Is there a complete gap above band 1 of a square lattice with plane group p4mm?

An atom in the infinite continuum has H = −∇² + V with

V = −0.6 (cos x + cos y) − 0.6 cos 2x cos 2y.

Lengths are in units of a/2π and energies of (2πħ/a)²/2m, for a square of side a. Reciprocal vectors G = (h, j) have integer entries, and |G|² = h² + j². Bound Δ = min E₂(k) − max E₁(k), over the whole Brillouin zone of the primitive cell.

Bounds are rounded outwards (lower ones down, upper ones up), and squared distances are rounded up. Percentages and bounds on Δ come from the printed numbers, unless marked “before rounding” or “by slope”.

Term by term, V ≥ v = −(0.6×2 + 0.6×1) = −1.8. Treated as separate oscillators (uncertified), the wells give Δ ≈ 0.41.

well at (in units of π) | per primitive cell | V | curvatures κ | quanta √(2κ) | lowest level
(0, 0) | 1 | −1.80 | 3.00, 3.00 | 2.45, 2.45 | 0.65
(0.40, 0.40) | 4 | −0.76 | 0.927, 2.59 | 1.36, 2.28 | 1.06
(0, 1) | 2 | −0.60 | 1.80, 3.00 | 1.90, 2.45 | 1.58
(1, 1) | 1 | 0.60 | 1.80, 1.80 | 1.90, 1.90 | 2.50

Symmetry and time reversal leave 1/8 of the zone, a triangle with corners Γ = (0, 0), X = (1/2, 0) and M = (1/2, 1/2), where |k|² ≤ 1/2. Plane waves up to a cutoff give upper bounds. On the rest H(k) ≥ d(G) = (|G| − |k|max)² − 1.8. If every d exceeds 0.9, subtracting Σ V|G⟩⟨G|V/(d − 0.9) over them (Schur) gives a lower matrix, whose levels below 0.9 are lower bounds at every k. Where a coarse search puts the edges, the two matrices give:

G² up to | waves | least d | E₁ at M | E₂ at X
2 | 9 | (√4 − 0.707)² − 1.8 ≈ −0.1 | ≤ −0.143, no lower bound | ≤ 0.372, no lower bound
5 | 21 | (√8 − 0.707)² − 1.8 ≈ 2.7 | [−0.221, −0.191] | [0.318, 0.344]
13 | 45 | (√16 − 0.707)² − 1.8 ≈ 9.0 | [−0.20169, −0.20086] | [0.33577, 0.33602]
29 | 97 | (√32 − 0.707)² − 1.8 ≈ 22.7 | [−0.201487, −0.201484] | [0.335855, 0.335857]

With 97 waves, the symmetry points and corners show that Δ ≤ 0.336 + 0.202 = 0.538:

k | levels for V = 0 | E₁ | E₂
Γ | 0, 1 (×4) | [−0.335, −0.334] | [0.823, 0.824]
X | 1/4 (×2) | [−0.268, −0.267] | [0.335, 0.336]
M | 1/2 (×4) | [−0.202, −0.201] | [0.408, 0.409]

In between, use that H(k) − |k|² is affine in k. Cut the domain into six cells and freeze the lowest state of each centre. Its energy is at least E₁ and convex in k, so the corners prove E₁ ≤ −0.186:

corners | top Ritz value there
Γ, X, (1/4, 1/4) | −0.290, −0.186, −0.258
(1/4, 1/4), X, (1/2, 1/4) | −0.231, −0.240, −0.221
(1/4, 1/4), (1/2, 1/4), (3/8, 3/8) | −0.253, −0.210, −0.216
(3/8, 3/8), (1/2, 1/4), (1/2, 3/8) | −0.210, −0.227, −0.207
(3/8, 3/8), (1/2, 3/8), (7/16, 7/16) | −0.217, −0.205, −0.204
(7/16, 7/16), (1/2, 3/8), M | −0.204, −0.205, −0.193

For E₂, cut the domain afresh, and in each cell add to the lower matrix a large multiple of the projector on the centre's lowest state. That has rank one, so the least eigenvalue μ is still at most E₂. For any point c, μ − |k − c|² is concave in k, so its least value at the corners bounds the whole cell. With rounded entries this gives E₂ ≥ 0.318:

corners | μ there | c | squared distance to c | least difference
Γ, (1/4, 0), (1/4, 1/4) | 0.806, 0.486, 0.501 | (0.25, 0.09) | 0.071, 0.009, 0.026 | 0.475
(1/4, 0), (3/8, 0), (3/8, 1/8) | 0.483, 0.375, 0.383 | (0.38, 0.03) | 0.018, 0.001, 0.010 | 0.373
(1/4, 0), (3/8, 1/8), (1/4, 1/4) | 0.489, 0.378, 0.514 | (3/8, 1/8) | 0.032, 0, 0.032 | 0.378
(1/4, 1/4), X, (1/2, 1/4) | 0.484, 0.324, 0.355 | (0.5, 0.06) | 0.099, 0.004, 0.037 | 0.318
(1/4, 1/4), (1/2, 1/4), M | 0.475, 0.355, 0.358 | (0.5, 0.37) | 0.077, 0.015, 0.017 | 0.340
(3/8, 0), X, (3/8, 1/8) | 0.374, 0.324, 0.383 | X | 0.016, 0, 0.032 | 0.324

Conversely, E₁ ≥ −0.201487 at M and E₂ ≤ 0.335857 at X, so Δ ≤ 0.537344. The slack is the distance to that, as a share of its size. Now bisect the worst cell repeatedly, each half keeping its parent's bound if that is better. Here the corner values and distances aren't rounded. For comparison, the last column uses only that √(E + 1.8) has slope at most 1 in k, with at least as many cells.

cells | max E₁ ≤ | min E₂ ≥ | Δ ≥ | slack | time | Δ ≥, by slope
1 + 1 | −0.047 | 0.222 | 0.269 | 50% | 13 ms | −1.337
6 + 6 | −0.186 | 0.320 | 0.506 | 5.8% | 0.1 s | −0.318
24 + 24 | −0.201484 | 0.335828 | 0.537312 | 0.0060% | 0.4 s | 0.194

So 0.537312 ≤ Δ ≤ 0.537344, and the gap is complete. Before rounding, the cutoff's uncertainty in the two levels behind the upper bound makes up 8.4% of this interval. Discarding the cells whose bounds rule them out puts the maximum within 0.004 of M and the minimum within 0.016 of X, up to symmetry, so the gap is indirect. The oscillator estimate is about 0.76 times the gap.

The same proof at other depths gives:

V scaled by | max E₁ | min E₂ | Δ
0.25 | [0.343, 0.344] | [0.310, 0.311] | [−0.034, −0.032]
0.5 | [0.174, 0.175] | [0.342, 0.343] | [0.167, 0.169]
0.75 | [−0.008, −0.007] | [0.349, 0.350] | [0.356, 0.358]
1 | [−0.201487, −0.201484] | [0.335828, 0.335857] | [0.537312, 0.537344]

The gap opens between 0.25 and 0.5 times this depth.